A ground-state bootstrap for a spin-½ chain with XYY, YY, ZX and X terms

Each site n ∈ ℤ has a spin ½, with Pauli matrices Xₙ, Yₙ, Zₙ, and

H = Σₙ [−XₙYₙ₊₁Yₙ₊₂ + YₙYₙ₊₁ + 0.25 ZₙXₙ₊₁ + 0.75 Xₙ].

Without a trial state, bound ⟨Xₙ⟩ and the energy per site, e, in every translation-invariant ground state.

Bounds are rounded outwards (lower ones down, upper ones up). Widths and percentages come from the printed bounds.

A ground state is stationary and no local operator A can lower its energy, so ⟨[H, A]⟩ = 0 and ⟨A†[H, A]⟩ ≥ 0. Here

[H, Xₙ] = 2i(−Yₙ₋₁Zₙ + 0.25YₙXₙ₊₁ − ZₙYₙ₊₁ + Xₙ₋₂Yₙ₋₁Zₙ + Xₙ₋₁ZₙYₙ₊₁),
[H, Yₙ] = 2i(0.75Zₙ + 0.25Zₙ₋₁Zₙ − 0.25XₙXₙ₊₁ − ZₙYₙ₊₁Yₙ₊₂),
[H, Zₙ] = 2i(−0.75Yₙ + Yₙ₋₁Xₙ − 0.25Zₙ₋₁Yₙ + XₙYₙ₊₁ − Xₙ₋₂Yₙ₋₁Xₙ − Xₙ₋₁XₙYₙ₊₁ + YₙYₙ₊₁Yₙ₊₂).

A semidefinite program over locally translation-invariant density matrices on four spins gives only ⟨Xₙ⟩ ≥ −1. Each line adds one equation, or the real part of one inequality, rescaled and with its strings translated to the origin. It was picked for its gain and brevity, from up to 12 violated ones tried at that step. Its value at the previous optimum and the program's new bound follow. Any last steps that gained almost nothing are left out.
- A = Y₁Z₂: ⟨4X₁ − 3Y₁Y₂ + 3Z₁Z₂ − 4X₁X₃ + 4Y₁X₂Y₃ + Z₁Z₂Z₃ + 4Y₁Y₂Y₃Y₄⟩ = 0 (was −8.00), and now ⟨Xₙ⟩ ≥ −0.733.
- A = Y₁Z₂X₃: ⟨4X₁X₂ − 3Y₁Y₂X₃ − 4Z₁X₂Z₃ + 3Z₁Z₂X₃ − 4X₁X₃X₄ + Y₁Z₂Y₃X₄ − 4Y₁Z₂Z₃Y₄ + Z₁Z₂Z₃X₄⟩ = 0 (was 5.29), and now ⟨Xₙ⟩ ≥ −0.685.

Starting afresh from ⟨Xₙ⟩ ≤ 1:
- A = 2Y₁Y₂ − 2iY₁Z₂ − Z₁Z₂: ⟨39X₁ + 2Z₁ + 18X₁X₂ + 4Y₁Y₂ + 7Z₁X₂ + 2Z₁X₃ − 28X₁Y₂Y₃ + 4Z₁X₂X₃ − 8X₁Y₃Y₄ − 8X₁X₂Y₃Y₄⟩ ≤ −18 (was 57.00), and now ⟨Xₙ⟩ ≤ 0.229.
- A = Y₁X₂ − iZ₁X₂: ⟨6X₁ + 2Z₁ + 16Y₁Y₂ + 5Z₁X₂ + 2X₁Z₂X₃⟩ ≤ −6 (was −1.99), and now ⟨Xₙ⟩ ≤ 0.207.
- A = Y₁X₂: ⟨X₁ + 4Z₁ − 3Z₁X₂ − 4X₁Z₃ − Y₁Y₂X₃ + 4Y₁Z₂Y₃ − Z₁Z₂X₃⟩ = 0 (was 2.47), and now ⟨Xₙ⟩ ≤ 0.181.
- A = 2Y₂ − iZ₂ − X₁Y₂: ⟨6X₁ + 2Z₁ − 6X₁X₂ + 5Z₁X₂ + 4Z₁Z₂ − 20X₁Y₂Y₃ − 2X₁Z₂X₃ − 4X₁Z₂Z₃ + 4X₁Y₃Y₄ + 8X₁X₂Y₃Y₄⟩ ≤ −6 (was 0.17), and now ⟨Xₙ⟩ ≤ 0.139.

Starting afresh from e ≤ 1.072:
- A = X₂ + 2iY₁Z₂: ⟨8X₁ + 40Y₁Y₂ + 5Z₁X₂ + 16Y₁Y₃ − 40X₁Y₂Y₃⟩ ≤ −16 (was 54.16), and now e ≤ 0.189.
- A = Y₁X₂ − iZ₁X₂: ⟨6X₁ + 2Z₁ + 16Y₁Y₂ + 5Z₁X₂ + 2X₁Z₂X₃⟩ ≤ −6 (was 4.47), and now e ≤ −0.158.
- A = 2Y₁ − iZ₁: ⟨15X₁ + 4Z₁ − 8Y₁Y₂ + 9Z₁X₂ − 28X₁Y₂Y₃⟩ ≤ −12 (was 2.16), and now e ≤ −0.510.

The state may be averaged over complex conjugation and over the Pauli strings that commute with H, which settles many equations. With the remaining ones that fit the window (for single strings A within it), and the inequalities of all A on k adjacent spins, the bounds are as follows. Widths are those of e, relative to the estimate |e| ≈ 1.53256 from the trial state below.

spins | k | equations | ⟨Xₙ⟩ | e | width / |e| | time
3 | 1 | 2 | −0.982 to 0.610 | −1.615 to 0.319 | 126% | 0.09 s
4 | 2 | 8 | −0.683 to −0.145 | −1.562 to −0.949 | 40% | 0.2 s
5 | 3 | 32 | −0.670 to −0.459 | −1.53655 to −1.346 | 12% | 2 s
6 | 3 | 129 | −0.641 to −0.478 | −1.53655 to −1.379 | 10% | 38 s

A matrix-product state of bond dimension 32 has ⟨Xₙ⟩ = −0.5149 and proves e ≤ −1.53256. On five spins:

conditions | ⟨Xₙ⟩
equations only | −0.670 to 0.908
equations, k = 1 | −0.670 to 0.299
equations, k = 2 | −0.670 to −0.263
equations, k = 3 | −0.670 to −0.459
e ≤ −1.53256 only | −0.599 to −0.485
equations, k = 3, e ≤ −1.53256 | −0.559 to −0.505

The interval from commutators, of width 0.211, is 1.9 times wider than the one from the trial energy, of width 0.114. On five spins positivity alone gives e ≥ −1.53664, and commutators raise that to −1.53655, closing about 2% of its gap to −1.53256. Without a trial state, the best bounds are −0.641 ≤ ⟨Xₙ⟩ ≤ −0.478 and −1.53655 ≤ e ≤ −1.379. They come from the first table's row for six spins. The programs' certificates are not printed.